Bounds on the magnetization curve of the spin-1 Heisenberg antiferromagnet on the bilayer square-kagome lattice, J = (1/2, 1, 1/4, 1/2)

Spins 1 sit on the infinite bilayer square-kagome lattice. Its 2D cell has twelve sites (A1 to A4, B1 to B8), and B4(0,1) is B4 shifted by (0,1) cells. Each cell's 30 bonds form four symmetry classes:
class 1, J₁ = 1/2: A1–B1, A1–B2, A1–B4(0,1), A1–B5(0,1), A2–B3, A2–B6(0,1), A2–B7, A2–B8(0,1), A3–B1, A3–B2(−1,0), A3–B4, A3–B5(−1,0), A4–B3(−1,0), A4–B6, A4–B7, A4–B8(−1,0) (in a layer, making separate nets)
class 2, J₂ = 1: B1–B2, B1–B4, B2–B5, B3–B7, B3–B8, B4–B5, B6–B7, B6–B8 (in a layer, making squares)
class 3, J₃ = 1/4: A1–A2, A3–A4 (rungs, making dimers)
class 4, J₄ = 1/2: B1–B7, B2–B3, B4–B6, B5–B8 (rungs, making dimers)
H = Σ J Sᵢ·Sⱼ − h Σ Sᶻᵢ counts each bond once, with ħ = 1. Bound the ground-state energy per site e at every h ≥ 0, and the field h* at which all spins become polarized.

Decimal bounds and ranges are rounded outwards (lower ends down, upper ends up), the cone's coefficient of sin²θ up and its highest h down. Gaps and the trial energy's size come from the rounded bounds.

Let c₁, c₂, c₃, c₄ be the mean of ⟨S·S⟩ over each class, and m that of ⟨Sᶻ⟩, which by site letter is m = (1/3)m(A) + (2/3)m(B). Then e = (2/3)c₁ + (2/3)c₂ + (1/24)c₃ + (1/6)c₄ − hm. A piece with total spin T has Tᶻ ≤ T, so any rising line under its levels, plotted against T, is an operator inequality in Tᶻ. Averaged over the piece's symmetry copies, it holds for these means in any state. S₁, S₂, … are a piece's spins as listed, and a sum of spins shares its letter with its quantum number.

The bond A1–B1 has levels −2, −1, 1 at T = 0, 1, 2, so c₁ ≥ max[−2, m(A) + m(B) − 2, 2m(A) + 2m(B) − 3].
The bond B1–B2 likewise gives c₂ ≥ max[−2, 2m(B) − 2, 4m(B) − 3].
The bond A1–A2 likewise gives c₃ ≥ max[−2, 2m(A) − 2, 4m(A) − 3].
The bond B1–B7 likewise gives c₄ ≥ max[−2, 2m(B) − 2, 4m(B) − 3].
(a) On the triangle {A1, B1, B2}, T = S₁+S₂+S₃ gives S₁·S₂ + S₁·S₃ + S₂·S₃ = (1/2)T(T+1) − 3. Its lowest level for each T is −3, −2, 0, 3 at T = 0, 1, 2, 3, and Tᶻ averages to m(A) + 2m(B). So
  2c₁ + c₂ ≥ max[−3, m(A) + 2m(B) − 3, 2m(A) + 4m(B) − 4, 3m(A) + 6m(B) − 6].
(b) On the three-arm star {B1, B2, B4, B7}, K = S₂+S₃+S₄ and T = S₁+K give S₁·K = (1/2)T(T+1) − (1/2)K(K+1) − 1. Its lowest level for each T is −2, −3, −4, −1, 3 at T = 0, 1, 2, 3, 4, and Tᶻ averages to 4m(B). So
  2c₂ + c₄ ≥ max[−4, 12m(B) − 10, 16m(B) − 13].
(c) On the square {B1, B3, B2, B7} (opposite corners first), K = S₁+S₂, L = S₃+S₄ and T = K+L give K·L = (1/2)T(T+1) − (1/2)L(L+1) − (1/2)K(K+1). Its lowest level for each T is −6, −5, −3, 0, 4 at T = 0, 1, 2, 3, 4, and Tᶻ averages to 4m(B). So
  2c₂ + 2c₄ ≥ max[−6, 4m(B) − 6, 8m(B) − 7, 12m(B) − 9, 16m(B) − 12].

Minimizing e under these, with c₁ ≤ 1, c₂ ≤ 1, c₃ ≤ 1, c₄ ≤ 1, |m(A)| ≤ 1 and |m(B)| ≤ 1, gives a broken line:
h | optimal c₁, c₂, c₃, c₄ | optimal m(A), m(B) | e ≥
0 to 1 | −1, −1, −2, −2 | 0, 0 | −7/4
1 to 5/4 | −1/2, −3/2, −2, −1 | 0, 1/4 | −19/12 − (1/6)h
5/4 to 5/2 | −1/4, −3/2, −1, −1 | 1/2, 1/4 | −11/8 − (1/3)h
5/2 to 7/2 | 1/4, −3/2, 1, −1 | 1, 1/4 | −23/24 − (1/2)h
7/2 to 11/2 | 1/2, −1, 1, −1/2 | 1, 1/2 | −3/8 − (2/3)h
11/2 to 6 | 3/4, 0, 1, 0 | 1, 3/4 | 13/24 − (5/6)h
above 6 | 1, 1, 1, 1 | 1, 1 | 37/24 − h
As e is concave in h, and its slope is at least −1, only the corners need proof, each by a positive combination of the inequalities. For example:
  h = 0: e = (1/24)c₃ + (1/3)(2c₁ + c₂) + (1/6)(2c₂ + c₄) ≥ −1/12 − 1 − 2/3 = −7/4
  h = 5/2: e = (1/12)(c₂ − 2m(B)) + (1/24)(c₃ − 4m(A)) + (1/3)(2c₁ + c₂ − 2m(A) − 4m(B)) + (1/12)(2c₂ + c₄) + (1/12)(c₂ + c₄ − 2m(B)) ≥ −1/6 − 1/8 − 4/3 − 1/3 − 1/4 = −53/24
  h = 6: e = (5/6)(−m(A)) + (1/3)(c₂ − 4m(B)) + (1/24)(c₃ − 4m(A)) + (1/6)(c₄ − 4m(B)) + (1/3)(2c₁ + c₂ − 3m(A) − 6m(B)) ≥ −5/6 − 1 − 1/8 − 1/2 − 2 = −107/24

Trial states give upper bounds. In the cone state the spins have azimuth 0° at A1, 180° at A2, 0° at A3, 180° at A4, 105° at B1, 255° at B2, 75° at B3, 255° at B4, 105° at B5, 75° at B6, 285° at B7, 285° at B8 in every cell, and one polar angle θ. So e ≤ −0.9582 sin²θ + (37/24) cos²θ − h cos θ, which is least at cos θ ≈ 0.2000 h, up to 1.
State 1 has each class-2 square at its lowest level with T = Tᶻ = 0, and the other spins up: c₁ = 0, c₂ = −3/2, c₃ = 1, c₄ = 0 and m = 1/3, so e ≤ −23/24 − (1/3)h.
State 2 has each class-2 square at its lowest level with T = Tᶻ = 1, shared equally by its sites, and the other spins up: c₁ = 1/4, c₂ = −5/4, c₃ = 1, c₄ = 1/16 and m = 1/2, so e ≤ −59/96 − (1/2)h.
State 3 has each class-2 square at its lowest level with T = Tᶻ = 2, shared equally by its sites, and the other spins up: c₁ = 1/2, c₂ = −3/4, c₃ = 1, c₄ = 1/4 and m = 2/3, so e ≤ −1/12 − (2/3)h.
State 4 has each class-2 square at its lowest level with T = Tᶻ = 3, shared equally by its sites, and the other spins up: c₁ = 3/4, c₂ = 0, c₃ = 1, c₄ = 9/16 and m = 5/6, so e ≤ 61/96 − (5/6)h.
State 5 has all spins up: c₁ = 1, c₂ = 1, c₃ = 1, c₄ = 1 and m = 1, so e ≤ 37/24 − h.

The pieces are added one at a time below. Gaps are relative to 0.958, the size of the trial energy at h = 0. The last column is what the inequalities allow once e is at most the trial energy, before that is rounded.
h | e ≥ from bonds | with (a) | with (b) | with (c) | e ≤ | gap | m over its saturated value
0 | −3.084 | −2.084 | −1.750 | −1.750 | −0.958 (state 1) | 83% | ≤ 0.50
1 | −3.084 | −2.084 | −1.750 | −1.750 | −1.291 (state 1) | 48% | ≤ 0.57
2 | −3.084 | −2.292 | −2.056 | −2.042 | −1.625 (state 1) | 44% | ≤ 0.70
3 | −3.292 | −2.625 | −2.514 | −2.459 | −2.114 (state 2) | 36% | 0.18 to 0.78
4 | −3.625 | −3.125 | −3.125 | −3.042 | −2.750 (state 3) | 30% | 0.36 to 0.86
5 | −4.125 | −3.792 | −3.792 | −3.709 | −3.531 (state 4) | 19% | 0.54 to 0.93

Above h = 6 the lower bound equals the polarized state's energy, so h* ≤ 6. The cone is lower than that state up to h = 4.999. Small tilts εu, with u = 0, 0, 0, 0, 1, −1, 1, −1, 1, 1, −1, −1 on A1, A2, A3, A4, B1, B2, B3, B4, B5, B6, B7, B8, do better. As Σ(uᵢ − uⱼ)² is 16, 32, 0 and 16 by class, they change a cell's energy by ε²/2 times hΣSᵢuᵢ² − ΣJSᵢSⱼ(uᵢ − uⱼ)² = 8h − 48, which is negative for h < 6. So h* = 6 exactly.